Finite-size gap criteria for a 4-state chain with a matrix-product ground state

On an infinite chain with the states |0⟩, |1⟩, |2⟩, |3⟩, Ω has amplitudes ⋯A(s₁)A(s₂)⋯, where
A(0) = [[1,0], [1,0]]
A(1) = [[0,0], [1,1]]
A(2) = [[1,1], [−1,−1]]
A(3) = [[1,1], [1,−1]]
In H = Σhᵢ, each h projects 2 adjacent sites on the kernel of their density matrix in Ω. Bound the bulk gap Δ.

All bounds are rounded outwards (lower ones down, upper ones up). The percentage width comes from the printed bounds, as does the factor after “at least”, which is rounded down.

The entries of A(s₁)A(s₂) give the 2-site states that occur in Ω:
(1,1): |00⟩ + |02⟩ + |03⟩ + 2|20⟩ + |21⟩ + 2|23⟩ + 2|30⟩ + |31⟩ + 2|33⟩
(1,2): |02⟩ + |03⟩ + |21⟩ + |31⟩
(2,1): |00⟩ + |02⟩ + |03⟩ + 2|10⟩ + |11⟩ + 2|13⟩ − 2|20⟩ − |21⟩ − 2|23⟩ − |31⟩ + 2|32⟩
(2,2): |02⟩ + |03⟩ + |11⟩ − |21⟩ − |31⟩ + 2|32⟩ + 2|33⟩
They span 4 of 16 dimensions. Products of length 1 span all 2×2 matrices and 2 sites have exactly 4 zero-energy states. So on any longer stretch those differ only by their end indices, and Ω is the infinite chain's only one. The range of h is the orthogonal complement, spanned by these vectors:
|01⟩
|12⟩
|22⟩
|02⟩ − |03⟩; |10⟩ − |13⟩; |20⟩ − |23⟩; |21⟩ − |31⟩; |02⟩ − |21⟩ − |32⟩; |13⟩ + |20⟩ − |30⟩; |02⟩ + |20⟩ − |21⟩ − |33⟩; 2|00⟩ − |10⟩ − |30⟩; |02⟩ − 2|11⟩ − |21⟩

H² is H plus anticommutators, and only those of overlapping terms can be negative. Projectors obey {h₁,h₂} ≥ −c(h₁ + h₂), where c² is the largest eigenvalue x < 1 of h₁h₂. Its distinct blocks with such an x above 0:
On the 61 states connected to |000⟩ h₁ and h₂ have ranks 45 and 45; x = 0.588
So c ≤ 0.767: H² ≥ (1 − 2c)H has coefficient −0.534 and fails.

Finite-size criteria. Let εₘ be the least nonzero level of m consecutive terms. Here ε₄ ≥ 0.1583, so for weights wⱼ the translates of (Σwⱼhⱼ)² sum to at least ε₄(Σwⱼ)²H/4, by Cauchy–Schwarz. That sum counts the products of terms n apart with weight qₙ = Σwⱼwⱼ₊ₙ. Compared with q₁H², it lacks only products of commuting terms, which are ≥ 0, and h² = h bounds its excess.
Knabe's flat weights: w = (1, 1, 1, 1), q = (4, 3, 2, 1), so 3H² + H ≥ (4²/4)·0.1583H, which is empty unless ε₄ > 1/4.
Gosset and Mozgunov's j(m + 1 − j): w = (2, 3, 3, 2), q = (26, 21, 12, 4), so 21H² + 5H ≥ (10²/4)·0.1583H, which is empty unless ε₄ > 1/5.

The transfer map E(X) = ΣA(s)XA(s)ᵀ is [[3,2,2,2], [1,−2,0,−2], [1,0,−2,−2], [4,1,1,3]] on X₁₁,X₁₂,X₂₁,X₂₂. From (x + 3)(x + 2)(x − 2)(x − 5) = 0 its top eigenvalue is λ = 5, with left eigenvector L = [[3,1], [1,1]] and right R = [[3,−1], [−1,5]]. The next in modulus is −3, so the correlation length is 1.96.

One site has density matrix [[9,2,2,8], [2,3,0,2], [2,0,6,6], [8,2,6,12]]/30. A single mode Σₓe^(ikx)(Oₓ − ⟨O⟩)Ω is orthogonal to Ω, so Δ is at most its energy f/S, where f and S are the Fourier sums over all x of ⟨O₀†HOₓ⟩ and of the connected Cₓ = ⟨O₀†Oₓ⟩. The 9 best distinct bounds from the |s⟩⟨t|, with k the best multiple of π/2 or π/3 for each O:
O | ⟨O⟩ | C₀, C₁, C₂ | f | k | S | Δ ≤
|0⟩⟨0| | 3/10 | 21/100, −3/100, 9/500 | 3889/17575 + (596/17575) cos k | π | 9/25 | 89/171
|0⟩⟨3| | 4/15 | 74/225, −4/225, 22/1125 | 0.401 + 0.0177 cos k | π | 698/1575 | 0.865
|1⟩⟨1| | 1/10 | 9/100, 1/100, −3/500 | 0.0956 + 0.0357 cos k | 2π/3 | 44/475 | 0.840
|1⟩⟨3| | 1/15 | 89/225, −1/225, 13/1125 | 0.519 + 0.0212 cos k | π | 226/525 | 1.16
|2⟩⟨2| | 1/5 | 4/25, −1/25, 3/125 | 0.1933 − 0.008431 cos k | π | 9/25 | 0.561
|2⟩⟨3| | 1/5 | 9/25, −1/25, 3/125 | 0.50623 + 0.058786 cos k | π | 14/25 | 0.800
|3⟩⟨0| | 4/15 | 103/450, −4/225, 22/1125 | 0.266 − (58/1425) cos k | π | 0.343 | 0.895
|3⟩⟨1| | 1/15 | 43/450, −1/225, 13/1125 | 747/7400 − (22/10545) cos k | π | 137/1050 | 0.790
|3⟩⟨2| | 1/5 | 4/25, −1/25, 3/125 | 3697/17575 − (643/35150) cos k | π | 9/25 | 47/74
Optimizing a plane wave of one tensor B that replaces the A's on 1, 2, 3, 4 sites (12, 48, 192, 768 parameters, 5 s) gives Δ ≤ 0.0797, 0.0777, 0.0776, 0.0776 at k = π.

The lower bounds from each length follow, but no length makes a finite-size criterion positive. A semidefinite program also finds a γ for which H² − γH splits into positive m-term pieces and positive distant products, so Δ ≥ γ.
m | largest matrix | εₘ ≥ | unknowns in the program | γ | seconds
2 | 61 | 0.2333 | 48 | fails (≈ −0.010) | 0.07
3 | 253 | 0.2072 | 1656 | 0.0721 | 5
4 | 1021 | 0.1583 | – | not run | 1

So 0.0721 ≤ Δ ≤ 0.0776, a width of 7.1% of the upper bound. The level ε₄ exceeds Δ by a factor of at least 2.0.

Multiplying A(0) by t and rebuilding h gives these brackets, from γ on 3 terms and B on 3 sites:
t | correlation length | Δ
1/3 | 2.68 | 0.0104 to 0.0378
1/2 | 2.51 | 0.0352 to 0.0509
1 | 1.96 | 0.0721 to 0.0776
2 | 1.23 | 0.100 to 0.103
3 | 0.888 | 0.113 to 0.114